Weighted clusters for the spin-1/2 Heisenberg model on a bond-depleted body-centred cubic lattice, J = (0.2, −0.6, 1)

Spins 1/2 sit on an infinite body-centred cubic lattice with 2/5 of its bonds removed. Its 3D cell has five sites (A, B1 to B4), and B3(0,−1,0) is B3 shifted by (0,−1,0) cells. Each cell's twelve bonds form three symmetry classes:
class 1, J₁ = 0.2: A–B1, A–B2, A–B3, A–B4 (making four-arm stars)
class 2, J₂ = −0.6: B1–B3(0,−1,0), B1–B4(0,0,1), B2–B3(−1,0,−1), B2–B4(−1,1,0) (making squares)
class 3, J₃ = 1: A–B1(1,0,0), A–B2(1,0,0), A–B3(−1,0,0), A–B4(−1,0,0) (making four-arm stars)
H = Σ J Sᵢ·Sⱼ counts each bond once, with ħ = 1. Bound the ground-state energy per site, e.

Bounds are rounded outwards (lower ones down, upper ones up). Gaps and percentages come from the printed numbers.

Let c₁, c₂, c₃ be the means of ⟨S·S⟩ over each class. Then e = 0.16 c₁ − 0.48 c₂ + 0.8 c₃. Adding angular momenta shows −c₂ ≥ −1/4 on a bond, 4c₃ ≥ −3/2 on a four-arm star (A, B1(1,0,0), B2(1,0,0), B3(−1,0,0), B4(−1,0,0)) and 4c₁ + 4c₃ ≥ −5/2 on an eight-arm star. Multiplying by 0.48, 0.16 and 0.04 and summing gives e ≥ −0.4600.

Any state bounds e from above. These repeat a unit along the given cell vectors, perhaps with commuting or disjoint gates on top, so that interval arithmetic can evaluate them on the infinite lattice.
optimized unit | repeated by | e ≤
five unentangled spins | (1,0,0) (0,1,0) (0,0,1) | −0.36 + 10⁻⁶
five spins with 12 commuting gates exp(−iθSᶻSᶻ), one a bond, in local axes | (1,0,0) (0,1,0) (0,0,1) | −0.4284
one 10-site cluster | (2,0,0) (1,0,1) (0,1,0) | −0.4299
two 10-site clusters joined by five 4-site gates | (2,0,0) (1,−1,1) (1,−1,−1) | −0.4304

For Anderson's cluster bound, spread one cell's total couplings, 0.8 for c₁, −2.4 for c₂ and 4 for c₃, over the matching terms in a cluster, to make an operator W. Averaged over its symmetry copies, ⟨W⟩ = 5e in the ground state, so e ≥ λ/5 for its lowest eigenvalue λ. The weights can be tuned, and other terms added with weights that cancel over equivalent places, since neither changes that average. These are five of 46 clusters tried with tuned weights, each the best trade-off of bound and simplicity in its size range, except V, picked as a weaker contrast:
I, a square with two of its 14 neighbours: A, B1, A(−1,0,0), B3(−1,0,0), B2, B3(0,−1,0)
II, a square with four of its 14 neighbours: A, B1, A(−1,0,0), B3(−1,0,0), B2, B4(−1,0,0), B2(0,0,1), B1(1,0,0)
III, a class-3 bond with eight of its ten neighbours and one further site: A, B1(1,0,0), A(1,0,0), B3, B4, B2(1,0,0), B1, B3(−1,0,0), B3(1,−1,0), B4(−1,0,0), A(−1,0,0)
IV, a class-3 bond with its ten neighbours and one further site: A, B1(1,0,0), A(1,0,0), B3, B4, B2(1,0,0), B1, B3(−1,0,0), B4(−1,0,0), B2, A(−1,0,0), B3(1,−1,0), B4(1,0,1)
V, A with its eight neighbours and four further sites: A, B1, B2, B3, B4, B1(1,0,0), B2(1,0,0), B3(−1,0,0), B4(−1,0,0), B1(0,0,−1), B3(0,−1,0), B2(1,0,1), B4(−1,1,0)

The table has certified lower bounds on e, with the number of free weights in brackets. The gap is from a row's best bound to the best trial state's energy, relative to that energy's magnitude, 0.4304.
cluster | sites | bonds by class | equal weights | tuned weights | added pair terms | added four-site terms | gap | seconds
I | 6 | 3+1+3 | −0.5779 | −0.5213 (4) | −0.5213 (5) | −0.5213 (9) | 21% | 0.1
II | 8 | 4+1+5 | −0.4934 | −0.4687 (7) | −0.4687 (12) | −0.4687 (44) | 8.9% | 0.2
III | 11 | 7+1+7 | −0.5026 | −0.4424 (12) | −0.4423 (33) | not run | 2.8% | 0.7
IV | 13 | 8+2+8 | −0.4861 | −0.4403 (15) | −0.4403 (45) | not run | 2.3% | 5
V | 13 | 4+4+4 | −0.4482 | none free | −0.4475 (3) | not run | 4.0% | 1
On IV, tuned weights close 82% of the gap from −0.4861 and added pair terms none. The 11 sites of III beat the 13 of V by 0.0052.

Number the sites of IV from 1 to 13. Each row's terms share its weight evenly.
for | terms | equal weight | mean in a ground state of that W | tuned weight
c₁ | 1–4 | 0.1 | −0.172 | 0.22
c₁ | 1–5 | 0.1 | −0.172 | 0.22
c₁ | 1–7 | 0.1 | −0.175 | 0.22
c₁ | 1–10 | 0.1 | −0.175 | 0.22
c₁ | 2–3 | 0.1 | −0.144 | −0.02
c₁ | 3–6 | 0.1 | −0.159 | −0.02
c₁ | 8–11 | 0.1 | −0.161 | −0.02
c₁ | 9–11 | 0.1 | −0.161 | −0.02
c₂ | 2–12 | −1.2 | 0.246 | −1.2
c₂ | 2–13 | −1.2 | 0.246 | −1.2
c₃ | 1–2 | 0.5 | −0.291 | 1.22
c₃ | 1–6 | 0.5 | −0.386 | 0.9
c₃ | 1–8 | 0.5 | −0.386 | 0.9
c₃ | 1–9 | 0.5 | −0.386 | 0.9
c₃ | 3–4 | 0.5 | −0.492 | 0.02
c₃ | 3–5 | 0.5 | −0.492 | 0.02
c₃ | 7–11 | 0.5 | −0.491 | 0.02
c₃ | 10–11 | 0.5 | −0.491 | 0.02
Equal weights let c₃ be −0.492 on 3–5 but −0.291 on the equivalent 1–2. Tuning gives these two terms the weights 0.020 and 1.2, and both means become −0.364 in a mixture of the tuned W's lowest states. For total Sᶻ = 3/2, 5/2, 7/2, 9/2, 11/2, W's lowest levels are −2.2019, −2.2019, −2.2019, −2.1978, −2.1932, and no other sector goes below the least of them. With these rounded weights, interval Cholesky factorization proves W ≥ −2.2020, so e ≥ −0.4404. The table's −0.4403 comes from a separate certificate, with the weights tuned to seven decimals.

The best lower bound is the table's entry for IV with tuned weights, whose certificate isn't printed. So −0.4403 ≤ e ≤ −0.4304, which is 0.0704 to 0.0803 below the unentangled state's −0.36. Quantum Monte Carlo on 1440 sites at temperature 1/40 gives an uncertified −0.4322 ± 0.0001, 82% of the way from the lower bound to the upper.
uncertified mean | optimum of cluster IV | best trial state | difference × coefficient in e
c₁ | −0.2124 | −0.2053 | 0.0011
c₂ | 0.2391 | 0.2232 | 0.0076
c₃ | −0.3644 | −0.3631 | 0.0010
The last column adds up to 0.0097, which differs from cluster IV's gap of 0.0099 owing to rounding.

Retuning cluster IV, without added terms, at other values of J₂ gives these bounds, beside its uncertified means:
J₂ | e ≥ | c₁ | c₂ | c₃
−1.2 | −0.5561 | −0.22 | 0.24 | −0.36
−1 | −0.5173 | −0.22 | 0.24 | −0.36
−0.8 | −0.4787 | −0.21 | 0.24 | −0.36
−0.4 | −0.4022 | −0.21 | 0.24 | −0.37
−0.2 | −0.3645 | −0.21 | 0.23 | −0.37
0.2 | −0.3892 | −0.19 | −0.42 | −0.36
Used as a trial state at another J₂, the original ground state has energy e + (0.8 c₂)(J₂ + 0.6), which can't be below that row's bound. Since e ≤ −0.4304, J₂ = −0.2 gives c₂ ≥ (−0.3645 + 0.4304)/0.32 ≥ 0.205.